Certified correlations of the spin-1 Heisenberg trimerized chain

Each cell n ∈ ℤ has spins aₙ, bₙ and cₙ of length 1 (ħ = 1), and

H = Σₙ [aₙ·bₙ + bₙ·cₙ + 1.5 cₙ·aₙ₊₁].

Bound the mean of O = cₙ·aₙ₊₁, averaged over n, in every ground state, and then other correlations.

Bounds are rounded outwards (lower ones down, upper ones up). Widths come from the printed bounds.

The spectrum of O runs from −2 to 1. A matrix-product state of bond dimension χ = 48 has energy at most U = −4.9306 per cell. A ground state of H is a trial state for H + tΣₙO, so if that operator's energy is at least L(t), then t⟨O⟩ ≥ L(t) − U.

For t = 2, that operator is the sum of the translates of

K = a₂·b₂ + b₁·c₁ + 3.5 c₁·a₂.

For total spin 0, with b₁ + c₁ of length 0, 1 or 2, the matrix is [[−4, 7√3/3, 0], [7√3/3, −15/4, 7√15/12], [0, 7√15/12, −13/4]]. The lowest sectors of K begin at −8.4262 for total spin 0, −8.123 for 1 and −7.322 for 2. The lowest is a root of 4λ³ + 44λ² + 75λ − 99. So ⟨O⟩ ≥ (−8.427 + 4.9306)/2 ≥ −1.749.

For t = −1, take

K = 0.7 a₁·b₁ + 0.3 a₂·b₂ + b₁·c₁ + 0.5 c₁·a₂.

The lowest sectors of K begin at −3.391 for total spin 0, −3.6182 for 1 and −3.039 for 2. So ⟨O⟩ ≤ (−3.619 + 4.9306)/(−1) ≤ −1.311.

Averaged over translations, any state's density matrix on the consecutive sites b₁, c₁, a₂, b₂, c₂, a₃, b₃ (written b₁…b₃) has equal marginals on its first and last four spins. Minimizing the energy over all such matrices, at round values of t picked with hindsight from the optimization below, gives:

t | L(t) | ⟨O⟩
−1 | −3.584 | ≤ −1.346
−0.5 | −4.253 | ≤ −1.355
−0.2 | −4.6816 | ≤ −1.245
0.5 | −5.746 | ≥ −1.631
1 | −6.551 | ≥ −1.621
2 | −8.246 | ≥ −1.658

With t optimized for each side, and shown rounded, the interval closes as follows. Each row rests on separate certificates, which are not printed. Widths are fractions of the operator's spectral range.

best cluster tried of each length, by L(0) | L(0) | best t (lower, upper) | ⟨O⟩ | width | time
b₁…b₂ | −5.281 | 2.38, −0.94 | −1.745 to −0.757 | 33% | 0.7 s
a₁…b₂ | −5.051 | 1.47, −1.03 | −1.701 to −1.312 | 13% | 0.1 s
a₁…c₂ | −5.050 | 1.468, −1.029 | −1.701 to −1.313 | 13% | 0.3 s
b₁…b₃ | −4.978 | 0.808, −0.659 | −1.618 to −1.362 | 8.5% | 1 s

Without any U, b₁…b₃ allows −2 to 1; with U = −3.49999 (χ = 1), −1.986 to −0.333; with U = −4.735 (χ = 2), −1.756 to −1.165; with U = −4.835 (χ = 4), −1.701 to −1.251.

The same method bounds other means. The last two columns, from the density matrix that gives L(0) and from the trial state, are uncertified.

operator | spectral range | proved on b₁…b₃ | width | at L(0) | trial state
aₙ·bₙ | 3 | −1.502 to −1.204 | 9.9% | −1.366 | −1.341
cₙ·aₙ₊₁ | 3 | −1.618 to −1.362 | 8.5% | −1.496 | −1.499
(aₙ·bₙ)² | 3 | 2.054 to 2.657 | 20% | 2.356 | 2.272
(cₙ·aₙ₊₁)² | 3 | 2.291 to 2.924 | 21% | 2.612 | 2.588
aₙ·cₙ | 3 | 0.544 to 0.895 | 12% | 0.745 | 0.670
bₙ·aₙ₊₁ | 3 | 0.672 to 0.952 | 9.3% | 0.840 | 0.788
aₙ·aₙ₊₁ | 3 | −0.922 to −0.369 | 18% | −0.659 | −0.530
bₙ·bₙ₊₁ | 3 | −1.058 to −0.531 | 18% | −0.820 | −0.693
aₙ·bₙ₊₁ | 3 | 0.314 to 0.821 | 17% | 0.639 | 0.430

These averages over n have consequences. The spins aₙ and bₙ are entangled for at least some n, as −1.204 < −1, the limit for separable states. The spins cₙ and aₙ₊₁ are entangled for at least some n, as −1.362 < −1.